Cutting a C₁₃H₁₃ radical with one hexagon into fragments: lower bounds in the Hubbard model

The molecule is C₁₃H₁₃, with the SMILES [CH2]C(=C)C1=CC(=CC=C)C(=C)C=C1. Its 13 carbons, numbered in that order, have one π orbital each, and the 13 bonds are 1–2–3, 4–5–6–7–8–9, 10–11, 12–13, 2–4, 4–13, 6–10 and 10–12. The Hamiltonian is H = −t Σ hᵢⱼ + U Σ nᵢ↑nᵢ↓, where hᵢⱼ = Σσ (c†ᵢσ cⱼσ + h.c.) hops along a bond. Here t = 1 and U = 4, so energies are in units of t.

We bound E₀, the lowest energy of this finite lattice model with 13 π electrons, using interacting pieces of at most six atoms.

Bounds are rounded outwards (lower ones down, upper ones up, after a tiny safety margin that can shift even round values), unless marked “about”. Gaps and percentages come from the printed numbers.

From above, the best determinant found gives −6.003 and a matrix-product state of bond dimension 200 gives E₀ ≤ −7.255, with a hopping energy of −12.2. For a lower bound, put xᵢ = nᵢ − 1 and qᵢ = xᵢ²/2. Since Σxᵢ = 0, the on-site terms equal 4Σqᵢ. If H is cut into pieces, E₀ is at least the sum of their lowest eigenvalues, each taken over all electron numbers N and spins S (Anderson's bound).

Start with the bonds. Each term is shared equally among those of the 13 pieces that contain it. Like pieces share a row.

piece | how many | N, S | energy ≥
−h₁₂ + 4q₁ + (4/3)q₂ | 3 | 2, 0 | −1.07037
−h₂₄ + (4/3)(q₂ + q₄) | 2 | 2, 0 | −1.44152
−h₄₅ + (4/3)q₄ + 2q₅ | 5 | 2, 0 | −1.33334
−h₇₈ + 2(q₇ + q₈) | 2 | 2, 0 | −1.23607
−h₈₉ + 2q₈ + 4q₉ | 1 | 2, 0 | −1.00001

So E₀ ≥ −3×1.07037 − 2×1.44152 − 5×1.33334 − 2×1.23607 − 1.00001 = −16.23300. The pieces' ground states disagree: ⟨q₂⟩ is 0.111 in {1, 2} but 0.171 in {2, 4} (the symmetry-averaged trial state has 0.119). Moving a little of a term to the piece where it contributes the higher energy raises the sum.

The next table tunes the shares, then adds a free-electron piece that spans the whole graph (its minimum is −Σ|one-electron levels|), and then lets overlapping pieces trade terms Sᵢ·Sⱼ, xᵢxⱼ and longer hops that cancel in the sum. A piece that lies inside a larger one is dropped. A linking piece is a bond that those rings miss, with its neighbours if that makes at most six.

pieces | how many | atoms in each | equal | tuned | free piece | trades | gap/hopping energy | seconds
bonds | 13 | 2 | −16.233 | −16.069 | −12.607 | −12.607 | 44% | 0.7
stars (an atom and its neighbours) | 9 | 3–4 | −9.582 | −8.308 | −8.308 | −8.229 | 8.0% | 1.5
connected triples | 17 | 3 | −10.806 | −9.806 | −9.705 | −9.625 | 19% | 3.0
hexagons with linking pieces | 5 | 4–6 | −9.090 | −7.898 | −7.898 | −7.772 | 4.2% | 10
connected sets of four | 24 | 4 | −10.839 | −8.149 | −8.149 | −7.945 | 5.7% | 9.2
bonds with all their neighbours | 9 | 4–6 | −9.501 | −7.909 | −7.909 | −7.750 | 4.1% | 13

For the bonds with all their neighbours, the three steps remove 71%, 0% and 7% of the equal shares' gap. Without the free piece, the tuned bonds do worse than simply dropping U, which gives about −15.73.

Here is a whole certificate on the hexagons with linking pieces, with the shares from the column “tuned” rounded. A piece's slack is its mean in the trial state less its bound.

piece | copies | N, S | energy ≥ | slack
−(h₁₂ + h₂₃ + h₂₄) − 0.35h₄₅ − 0.3h₄,₁₃ + 4(q₁ + q₂ + q₃) + 2.55q₄ + 0.1q₅ − 0.05q₁₃ | 1 | 6, 0 | −2.107 | 0.115
−0.65h₄₅ − 0.7h₄,₁₃ − 0.3h₅₆ + 0.05h₆,₁₀ − 0.4h₁₀,₁₂ − h₁₂,₁₃ + 1.45q₄ + 3.3q₅ − 0.1q₆ − 0.05q₁₀ + 3.9q₁₂ + 4.05q₁₃ | 1 | 6, 0 | −1.845 | 0.174
−0.7h₅₆ − 0.8h₆₇ − 0.55h₆,₁₀ − 0.1h₇₈ + 0.6q₅ + 4.35q₆ + 1.9q₇ − 0.1q₈ + 0.1q₁₀ | 1 | 4, 1 or 6, 1 | −1.329 | 0.231
−0.2h₆₇ − 0.9h₇₈ − h₈₉ − 0.2q₆ + 2.1q₇ + 4.1q₈ + 4q₉ | 1 | 3, 1/2 or 5, 1/2 | −1.370 | 0.068
−0.5h₆,₁₀ − h₁₀,₁₁ − 0.6h₁₀,₁₂ − 0.05q₆ + 3.95q₁₀ + 4q₁₁ + 0.1q₁₂ | 1 | 3, 1/2 or 5, 1/2 | −1.285 | 0.092

So E₀ ≥ −2.107 − 1.845 − 1.329 − 1.370 − 1.285 = −7.936. The slacks add up to 0.680, which is this certificate's gap up to rounding, and 34% of that lies in the piece on {5, 6, 7, 8, 10}. The best entry in the table of all the cuts gives −7.750 ≤ E₀ ≤ −7.255.